The best shape of cluster for the Hubbard model on the tetragonal lattice of chains at n = 1

Spin-½ electrons move on an infinite three-dimensional lattice. The bond vectors, in the lattice basis, are of two types:
  α (chains): (1,0,0), with t = 1
  β (between chains): (0,1,0), (0,0,1), with t = 0.3
Each site has six bonds.

  H = −Σ_bonds t T_ij + Σ_sites (U/2) q_i²,

with T_ij = Σ_σ (c†_iσ c_jσ + h.c.) and q_i = n_i − 1. Here U = 6. There is n = 1 electron per site, and e is the ground-state energy per site.

Which of these clusters of five sites gives the highest lower bound on e? Sites are named by position, so 100 is the site at (1,0,0).
  (a) 001 002 010 011 102
  (b) 000 001 002 011 101
  (c) 010 011 100 110 210
  (d) 011 100 101 111 211
  (e) 011 101 110 111 211
  (f) 010 100 110 200 300
  (g) 010 100 110 210 310
  (h) 000 001 010 100 101
  (i) 000 001 100 101 200

Bounds are rounded outwards (lower ones down, upper ones up), and a tiny safety margin can shift even round values. Gaps come from the printed numbers.

Averaging a ground state over the lattice's symmetries keeps its energy and gives equivalent terms equal means. So if a cluster operator h has the same total coefficient, for each type of term, as one cell of H, then e = ⟨h⟩, which is at least the lowest level λ of h over all sectors of particle number and Sᶻ. Particle–hole symmetry makes a chemical potential unnecessary. A cluster's means refer to the lowest state of h, or to a mixture if there are several. A cell has one α bond and two β bonds, so with the sites numbered as listed, equal weights are:
cluster | bonds | shape | weight of a bond (α, β) | of a site
(a) | α 25, β 12 14 34 | path | 1, 2/3 | 1/5
(b) | α 25, β 12 23 24 | star | 1, 2/3 | 1/5
(c) | α 14 45, β 12 34 | tree | 1/2, 1 | 1/5
(d) | α 14 45, β 23 34 | tree | 1/2, 1 | 1/5
(e) | α 14 45, β 24 34 | star | 1/2, 1 | 1/5
(f) | α 13 24 45, β 23 | path | 1/3, 2 | 1/5
(g) | α 13 34 45, β 23 | tree | 1/3, 2 | 1/5
(h) | α 14 25, β 12 13 45 | 4-ring, one dangling site | 1/2, 2/3 | 1/5
(i) | α 13 24 35, β 12 34 | 4-ring, one dangling site | 1/3, 1 | 1/5

Upper bounds come from trial states. Uncorrelated sites, filled at random so as to minimize just the on-site terms, have energy 0. A Hartree–Fock state in a doubled cell (local spins up to 0.44, hardly any net spin) gives e ≤ −0.3718. Separate rods holding 2/3 of the bonds, in matrix-product states of bond dimension 120, give e ≤ −0.4017. A gap is the distance from a lower bound to −0.4017, relative to the energy 0.4017 gained over the uncorrelated sites.

N lists the particle numbers in one optimal mixture, with uncertified probabilities.
cluster | equal weights | optimized weights | gap | N | seconds
(a) | −1.6933 | −1.2434 | 210% | 3 (0.010), 4 (0.073), 5 (0.831), 6 (0.073), 7 (0.010), others (0.003) | 0.2
(b) | −1.5599 | −1.0768 | 168% | 3 (0.026), 4 (0.138), 5 (0.672), 6 (0.138), 7 (0.026) | 0.1
(c) | −1.1149 | −0.8596 | 114% | 4 (0.035), 5 (0.930), 6 (0.035) | 0.2
(d) | −1.1527 | −0.8561 | 113% | 4 (0.05), 5 (0.90), 6 (0.05) | 0.1
(e) | −1.0028 | −0.7150 | 78% | 4 (0.054), 5 (0.892), 6 (0.054) | 0.1
(f) | −1.2216 | −1.0394 | 159% | 5 | 0.2
(g) | −1.2126 | −0.8667 | 116% | 4 (0.05), 5 (0.90), 6 (0.05) | 0.2
(h) | −1.1773 | −1.0316 | 157% | 4 (0.095), 5 (0.810), 6 (0.095) | 0.2
(i) | −0.8845 | −0.7788 | 94% | 5 | 0.2

Cluster (e) is best after optimization, while with equal weights (i) is best. More bonds do not settle it: (h) has 5, against 4 in (e). Reweighting helps (b) most, by 0.4831.

The weights of (a) round to
  h = −T_25 − 0.6 T_12 − 0.05 q_1² + 2.33 q_2² + 0.72 q_5².
With 0, 1, 2, … electrons the lowest levels are about 3.00, 0.09, −1.244, −1.244, −1.244, −1.244, −1.244, −1.244, −1.244, 0.09, 3.00. The proved minimum gives e ≥ −1.2442. A separate certificate, not shown, has less rounded coefficients, and its own minimum over all particle numbers gives −1.2434.

The weights of (i) round to
  h = −0.51 T_13 − 0.19 T_24 − 0.3 T_35 − 0.22 T_12 − 0.38 T_34 + 0.49 q_1² + 0.4 q_2² + 1.91 q_3² + 0.24 q_4² − 0.04 q_5².
The levels are about 3.00, 0.82, −0.14, −0.52, −0.760, −0.779, −0.760, −0.52, −0.14, 0.82, 3.00. The proved minimum gives e ≥ −0.7791. A separate certificate with less rounded coefficients gives −0.7788.

For (e), h is the sum over rows of the coefficient times the average of the operators.
operators | equal share | mean at equal shares (uncertified) | optimized coefficient, rounded
q_i², total 3:
  q_1², q_5² | 2/5 | 0.17 | 0.36
  q_2², q_3² | 2/5 | 0.06 | 0
  q_4² | 1/5 | 0.34 | 2.64
The terms that leave no choice add −(T_14 + T_45)/2 − 0.6(T_24 + T_34)/2.
The levels are about 3.00, 0.11, −0.56, −0.690, −0.715, −0.715, −0.715, −0.690, −0.56, 0.11, 3.00. The proved minimum gives e ≥ −0.7150. Equal weights let ⟨q_4²⟩ exceed ⟨q_2²⟩ by 0.28, and the optimum brings both to about 0.18.

The gap 0.3133 of (e) splits among the terms of H by the difference of their uncertified means:
term | coefficient per site | mean in the bound | in the best trial state | part of the gap
T_ij on α bonds | −1 | 0.9015 | 0.6916 | 0.210
T_ij on β bonds | −0.6 | 0.5904 | 0.0402 | 0.330
q_i² | 3 | 0.1803 | 0.1047 | −0.227

Two shapes can share H, each adding its own λ. Pairing (e) with (a), (b), (c), (d), (f), (g), (h) or (i) gains nothing at this precision.

Result: −0.7150 ≤ e ≤ −0.4017, a gap of 78%. The lower bound comes from cluster (e), as worked above. The best mean-field energy found, −0.3718, is too high by 0.0299 to 0.3432.

With U set to zero, the optimized bounds become (a) −2.3324, (b) −2.1167, (c) −1.8548, (d) −1.8548, (e) −1.6493, (f) −2.1363, (g) −1.8548, (h) −2.0001 and (i) −1.7334, so the lead is unchanged.